The saturation field of a Heisenberg magnet on a star with six arms

Site i has spin sᵢ and spin vector Sᵢ (ħ = 1). When −BΣᵢ Sᵢᶻ is added, the fully polarized state is a ground state exactly when B ≥ B*. Enclose B* for
  (a) H = S₁·S₂ + S₁·S₃ + S₁·S₄ + S₁·S₅ + S₁·S₆ + S₁·S₇, with all spins 1/2
  (b) H = S₁·S₂ + S₁·S₃ + S₁·S₄ + S₁·S₅ + S₁·S₆ + S₁·S₇, with all spins 1
  (c) H = S₁·S₂ + S₁·S₃ + S₁·S₄ + S₁·S₅ + S₁·S₆ + S₁·S₇, with spin 2 on site 1; 1 on sites 2, 3, 4, 5, 6 and 7
  (d) H = S₁·S₂ + S₁·S₃ + S₁·S₄ + S₁·S₅ + S₁·S₆ + S₁·S₇, with spin 1/2 on site 1; 5/2 on sites 2, 3, 4, 5, 6 and 7

(a) Put nᵢ = sᵢ − Sᵢᶻ ≥ 0 and let J be the couplings. Counted from the polarized state, the energy is Σ Jnᵢnⱼ + Σ (B − Σⱼ Jsⱼ)nᵢ plus the transverse exchange. With |A|² = A†A, that exchange is the cross part of W/2, where
  W = (1/6)|S₁⁺ + 6S₂⁺|² + (1/6)|S₁⁺ + 6S₃⁺|² + (1/6)|S₁⁺ + 6S₄⁺|² + (1/6)|S₁⁺ + 6S₅⁺|² + (1/6)|S₁⁺ + 6S₆⁺|² + (1/6)|S₁⁺ + 6S₇⁺|².
The rest of W is Σ κᵢSᵢ⁻Sᵢ⁺, and Sᵢ⁻Sᵢ⁺ = nᵢ(2sᵢ + 1 − nᵢ) ≤ 2sᵢnᵢ. Both W and Σ Jnᵢnⱼ are nonnegative and can be dropped. So no number of flips lowers the energy once B ≥ Σⱼ Jsⱼ + κᵢsᵢ at every site:
site | Σⱼ Jsⱼ | κᵢ | field
1 | 3 | 1/6 + 1/6 + 1/6 + 1/6 + 1/6 + 1/6 = 1 | 7/2
2 | 1/2 | 6 | 7/2
3 | 1/2 | 6 | 7/2
4 | 1/2 | 6 | 7/2
5 | 1/2 | 6 | 7/2
6 | 1/2 | 6 | 7/2
7 | 1/2 | 6 | 7/2
So B* ≤ 7/2.

One magnon, made by Σ uᵢSᵢ⁻, lowers the energy if B < Σ Jsᵢsⱼ(uᵢ − uⱼ)²/Σ sᵢuᵢ². With u = (6, −1, −1, −1, −1, −1, −1),
  B* ≥ [(3/2)·7²]/[(1/2)·6² + 3·1²] = 7/2 = 3.5. The bounds meet, so B* = 7/2 = 3.5.

(b) Now
  W = (1/6)|S₁⁺ + 6S₂⁺|² + (1/6)|S₁⁺ + 6S₃⁺|² + (1/6)|S₁⁺ + 6S₄⁺|² + (1/6)|S₁⁺ + 6S₅⁺|² + (1/6)|S₁⁺ + 6S₆⁺|² + (1/6)|S₁⁺ + 6S₇⁺|².
It is enough that B reach these fields:
site | Σⱼ Jsⱼ | κᵢ | field
1 | 6 | 1/6 + 1/6 + 1/6 + 1/6 + 1/6 + 1/6 = 1 | 7
2 | 1 | 6 | 7
3 | 1 | 6 | 7
4 | 1 | 6 | 7
5 | 1 | 6 | 7
6 | 1 | 6 | 7
7 | 1 | 6 | 7
So B* ≤ 7.

With u = (6, −1, −1, −1, −1, −1, −1),
  B* ≥ [6·7²]/[6² + 6·1²] = 7. The bounds meet, so B* = 7.

(c) Now
  W = (1/6)|S₁⁺ + 6S₂⁺|² + (1/6)|S₁⁺ + 6S₃⁺|² + (1/6)|S₁⁺ + 6S₄⁺|² + (1/6)|S₁⁺ + 6S₅⁺|² + (1/6)|S₁⁺ + 6S₆⁺|² + (1/6)|S₁⁺ + 6S₇⁺|².
It is enough that B reach these fields:
site | Σⱼ Jsⱼ | κᵢ | field
1 | 6 | 1/6 + 1/6 + 1/6 + 1/6 + 1/6 + 1/6 = 1 | 8
2 | 2 | 6 | 8
3 | 2 | 6 | 8
4 | 2 | 6 | 8
5 | 2 | 6 | 8
6 | 2 | 6 | 8
7 | 2 | 6 | 8
So B* ≤ 8.

With u = (3, −1, −1, −1, −1, −1, −1),
  B* ≥ [12·4²]/[2·3² + 6·1²] = 8. The bounds meet, so B* = 8.

(d) Now
  W = (1/6)|S₁⁺ + 6S₂⁺|² + (1/6)|S₁⁺ + 6S₃⁺|² + (1/6)|S₁⁺ + 6S₄⁺|² + (1/6)|S₁⁺ + 6S₅⁺|² + (1/6)|S₁⁺ + 6S₆⁺|² + (1/6)|S₁⁺ + 6S₇⁺|².
It is enough that B reach these fields:
site | Σⱼ Jsⱼ | κᵢ | field
1 | 15 | 1/6 + 1/6 + 1/6 + 1/6 + 1/6 + 1/6 = 1 | 31/2
2 | 1/2 | 6 | 31/2
3 | 1/2 | 6 | 31/2
4 | 1/2 | 6 | 31/2
5 | 1/2 | 6 | 31/2
6 | 1/2 | 6 | 31/2
7 | 1/2 | 6 | 31/2
So B* ≤ 31/2.

With u = (1, 0, 0, 0, 0, 0, 0),
  B* ≥ [(15/2)·1²]/[(1/2)·1²] = 15.

Hence 15 ≤ B* ≤ 15.5, a gap of 3.3% of the lower bound.